Order of two Bloch levels at k = (0, 0, 1/2) in a base-centred orthorhombic lattice with space group Cmme

A particle in the infinite continuum has H = −∇² + V, with

V = −0.6 C₁ − 0.5 C₂
C₁ = cos z
C₂ = cos x sin y sin z

The coordinates are the phases bᵢ·r of the conventional cell's reciprocal basis, so ∇² = ∂x² + 1.5∂y² + 2∂z², with energies in units of ħ²b₁²/2m. Reciprocal vectors G = (h, j, l) have integer entries with h + j even, and |G|² = h² + 1.5j² + 2l².

At Bloch vector k = (0, 0, 1/2), sector A is even under (x, y, z) → (−x, y, z) and (x + π, −y, z), and odd under (−x + π, y, −z). Sector B is even under (−x, y, z), (x + π, −y, z) and (−x, −y, −z). Bound their lowest levels, E_A and E_B, and Δ = E_B − E_A.

Bounds are rounded outwards (lower ones down, upper ones up). Percentages and bounds on Δ come from the printed numbers.

Term by term V ≥ −(0.6×1 + 0.5×1) = −1.1, and subdividing the cell proves V ≥ v = −0.782.

Sector A has symmetrized waves of kinetic energy 0.5, 3, 4.5, …, of which six are needed.

function | kinetic energy t | mean square
f₁ = sin(z/2) | 0.5 | 1/2
f₂ = cos x sin y cos(z/2) | 3 | 1/8
f₃ = sin(3z/2) | 4.5 | 1/2
f₄ = cos x sin y cos(3z/2) | 7 | 1/8
f₅ = sin(5z/2) | 12.5 | 1/2
f₆ = cos x sin y cos(5z/2) | 15 | 1/8

C₁f₁ = −(1/2) f₁ + (1/2) f₃
C₂f₁ = (1/2) f₂ − (1/2) f₄
Vf₁ = 0.3 f₁ − 0.25 f₂ − 0.3 f₃ + 0.25 f₄
C₁f₃ = (1/2) f₁ + (1/2) f₅
C₂f₃ = (1/2) f₂ − (1/2) f₆
Vf₃ = −0.3 f₁ − 0.25 f₂ − 0.3 f₅ + 0.25 f₆

So f₁ has energy θ = 0.5 + 0.3 = 0.8, and squared couplings (after normalization) w₂ = 0.25²/4 = 0.015625, w₃ = 0.3² = 0.09 and w₄ = 0.25²/4 = 0.015625. Orthogonal to f₁ and f₃, H ≥ t + v ≥ 3 − 0.782 = 2.218. So E = 0.7604 is a lower bound if the Schur complement of H − E on f₁ and f₃ is nonnegative. Each other function lowers that by at most the product of its couplings over t + v − E, which leaves 1/2 × [[a, b], [b, c]], with
a = 0.0396 − 0.015625/1.4576 − 0.015625/5.4576 ≥ 0.02601
c = 3.7396 − 0.015625/1.4576 − 0.09/10.9576 − 0.015625/13.4576 ≥ 3.7195
|b| = |−0.3 − 0.015625/1.4576| ≤ 0.31072
As a > 0 and ac ≥ b², E_A ≥ 0.7604. From above, f₁ + u f₃ has energy (0.8 − 0.6 u + 4.5 u²)/(1 + u²), and u = 0.081 gives E_A ≤ 0.7759.

Sector B starts at t = 0.5, 3, 4.5, …, of which six are needed.

function | t | mean square
g₁ = cos(z/2) | 0.5 | 1/2
g₂ = cos x sin y sin(z/2) | 3 | 1/8
g₃ = cos(3z/2) | 4.5 | 1/2
g₄ = cos x sin y sin(3z/2) | 7 | 1/8
g₅ = cos(5z/2) | 12.5 | 1/2
g₆ = cos x sin y sin(5z/2) | 15 | 1/8

C₁g₁ = (1/2) g₁ + (1/2) g₃
C₂g₁ = (1/2) g₂ + (1/2) g₄
Vg₁ = −0.3 g₁ − 0.25 g₂ − 0.3 g₃ − 0.25 g₄
C₁g₃ = (1/2) g₁ + (1/2) g₅
C₂g₃ = −(1/2) g₂ + (1/2) g₆
Vg₃ = −0.3 g₁ + 0.25 g₂ − 0.3 g₅ − 0.25 g₆

Here θ = 0.5 − 0.3 = 0.2, and w₂ = 0.25²/4 = 0.015625, w₃ = 0.3² = 0.09 and w₄ = 0.25²/4 = 0.015625. Keeping g₁ and g₃, with E = 0.1699 below 3 − 0.782:
a = 0.0301 − 0.015625/2.0481 − 0.015625/6.0481 ≥ 0.01988
c = 4.3301 − 0.015625/2.0481 − 0.09/11.5481 − 0.015625/14.0481 ≥ 4.31356
|b| = |−0.3 + 0.015625/2.0481| ≤ 0.29238
As a > 0 and ac ≥ b², E_B ≥ 0.1699. From above, g₁ + u g₃ has energy (0.2 − 0.6 u + 4.5 u²)/(1 + u²), and u = 0.069 gives E_B ≤ 0.1792.

So far −0.606 ≤ Δ ≤ −0.5812, which already puts B lower. Now let P project on a sector's n functions of least kinetic energy, listed above or not. Ritz's upper bound ignores the rest. Schur's lower bound keeps the couplings to them, but lowers V to −0.782 among them. Aronszajn's lowers W = V + 0.782 ≥ 0 to WP(PWP)⁻¹PW, and also bounds the second level, which Temple's inequality needs.

sector | n | Ritz (upper) | Schur | Aronszajn | Temple | (upper − best lower)/splitting | time
A | 1 | 0.800 | 0.756 | 0.757 | 0.715 | 7.3% | 4 ms
A | 4 | 0.7665 | 0.7643 | 0.7644 | 0.7603 | 0.35% | 5 ms
A | 9 | 0.764679 | 0.764613 | 0.764614 | 0.764275 | 0.011% | 5 ms
A | 20 | 0.76461726 | 0.76461719 | 0.76461719 | 0.76461649 | 1.2×10⁻⁵% | 6 ms
B | 1 | 0.200 | 0.164 | 0.166 | 0.140 | 5.7% | 5 ms
B | 4 | 0.1749 | 0.1717 | 0.1718 | 0.1686 | 0.52% | 5 ms
B | 9 | 0.172131 | 0.172087 | 0.172087 | 0.171954 | 0.0074% | 6 ms
B | 20 | 0.17208975 | 0.17208965 | 0.17208965 | 0.17208908 | 1.7×10⁻⁵% | 6 ms

Hence −0.59252761 ≤ Δ ≤ −0.59252744, and B is lower. Among all the levels at this k (uncertified), E_A is band 2 and E_B is band 1.

First-order perturbation theory gives Δ = −0.6. Second order gives 0.8 − 0.015625/2.5 − 0.09/4 − 0.015625/6.5 ≈ 0.76885 for A, which is provably too high, by about 0.71% of |Δ|. For B it gives 0.2 − 0.015625/2.5 − 0.09/4 − 0.015625/6.5 ≈ 0.16885, which is provably too low, by about 0.55% of |Δ|.

Against E_A ≈ 0.76461719 (from a more precise calculation), at n = 9 the Ritz value, 0.76467900, is 0.00006181 too high and the Schur bound, 0.76461307, is 0.00000412 too low. The omitted part of the state has mean kinetic energy 13 and mean potential −0.02 (uncertified), where the bound assumes −0.782. Giving every omitted function the least of their kinetic energies, 11, makes the Schur bound 0.76459741, which multiplies its error by 4.8. Using the floor −1.1 instead makes the Schur bound 0.76461121, which multiplies its error by 1.5.